Ground state of 6 logarithmic charges on the interval (−2, 3) beside 3 fixed charges

6 classical unit charges move on the interval (−2, 3), with the pair energy −ln|x − x′|. Each also has the energy U(x) = −5 ln|x + 2| − ln|x| − 2 ln|x − 3|, from a charge 5 fixed at −2, a charge 1 fixed at 0 and a charge 2 fixed at 3. Find the lowest energy E₀, and how many charges lie on each side of 0.

Bounds, including the cost of any other n, are rounded outwards (lower ones down, upper ones up). Gaps come from the printed bounds.

With the order fixed, and the number n of charges left of 0, every term is convex, so the energy lies above its tangent plane and a stationary point is that sector's minimum. Following Stieltjes, let y = Π(x − x_i). The force on x_i from the other mobile charges is y″/(2y′), and must equal U′ = −5/(x + 2) − 1/x − 2/(x − 3). So (x³ − x² − 6x)y″ + (16x² − 24x − 12)y′ vanishes at all 6 zeros of y, and is a multiple of y. The leading power fixes the factor as 126x + λ, with λ still free.

Moving 126xy to the left leaves a tridiagonal eigenvalue problem for λ:
1 ↦ −126x
x ↦ −110x² − 24x − 12
x² ↦ −92x³ − 50x² − 36x
x³ ↦ −72x⁴ − 78x³ − 72x²
x⁴ ↦ −50x⁵ − 108x⁴ − 120x³
x⁵ ↦ −26x⁶ − 140x⁵ − 180x⁴
x⁶ ↦ −174x⁶ − 252x⁵
The leading minors of λ minus this matrix, by the three-term recursion, are
λ
λ² + 24λ − 1512
λ³ + 74λ² − 4272λ − 75600
λ⁴ + 152λ³ − 5124λ² − 567792λ + 4118688
λ⁵ + 260λ⁴ + 2652λ³ − 1760544λ² − 20292768λ + 1098002304
λ⁶ + 400λ⁵ + 30052λ⁴ − 2757264λ³ − 220652928λ² + 3367142784λ + 116652130560
λ⁷ + 574λ⁶ + 93100λ⁵ + 768264λ⁴ − 717792768λ³ − 23491382400λ² + 835493190912λ + 13103359621632

The last has 7 real roots. Each gives a y with a different n, as isolating its zeros in interval arithmetic shows, so every sector is covered. Σx and E use the unrounded zeros.
λ | Σx | zeros | n | E, at least
−278.307 | −4.012 | −1.405, −1.074, −0.757, −0.47, −0.235, −0.072 | 6 | −7.7096
−197.643 | −0.909 | −1.323, −0.953, −0.607, −0.311, −0.098, 2.383 | 5 | −21.4994
−126.16 | 1.84 | −1.225, −0.808, −0.432, −0.142, 1.907, 2.54 | 4 | −31.2528
−64.379 | 4.216 | −1.107, −0.631, −0.226, 1.444, 2.118, 2.619 | 3 | −37.5220
−12.852 | 6.198 | −0.963, −0.407, 0.998, 1.673, 2.232, 2.665 | 2 | −40.7948
30.488 | 7.865 | −0.769, 0.6, 1.227, 1.807, 2.305, 2.696 | 1 | −41.507595
74.853 | 9.571 | 0.331, 0.846, 1.394, 1.914, 2.365, 2.721 | 0 | −39.7468
Each sector attains its E, so −41.507595 ≤ E₀ ≤ −41.507594, with n = 1. Any other n costs at least 0.71 more. For n = 1, y ≈ x⁶ − 7.865x⁵ + 21.78x⁴ − 22.23x³ − 2.197x² + 16.15x − 6.359.

Cluster bounds, for comparison. Averaging over all subsets of m charges, E is 30/(m(m − 1)) times the mean energy of a subset in the weaker field tU, with t = (m − 1)/5. The same equation gives a subset's minimum. The last column is the gap per pair, relative to the unit coupling.
m | t | best positions | minimum | factor | lower bound | gap
2 | 1/5 | −0.656, 2.377 | −3.29968 | 15 | −49.496 | 53%
3 | 2/5 | −0.716, 1.385, 2.547 | −9.21352 | 5 | −46.068 | 30%
4 | 3/5 | −0.744, 0.954, 1.91, 2.622 | −17.60274 | 5/2 | −44.007 | 17%
5 | 4/5 | −0.76, 0.732, 1.497, 2.16, 2.666 | −28.38243 | 3/2 | −42.574 | 7.1%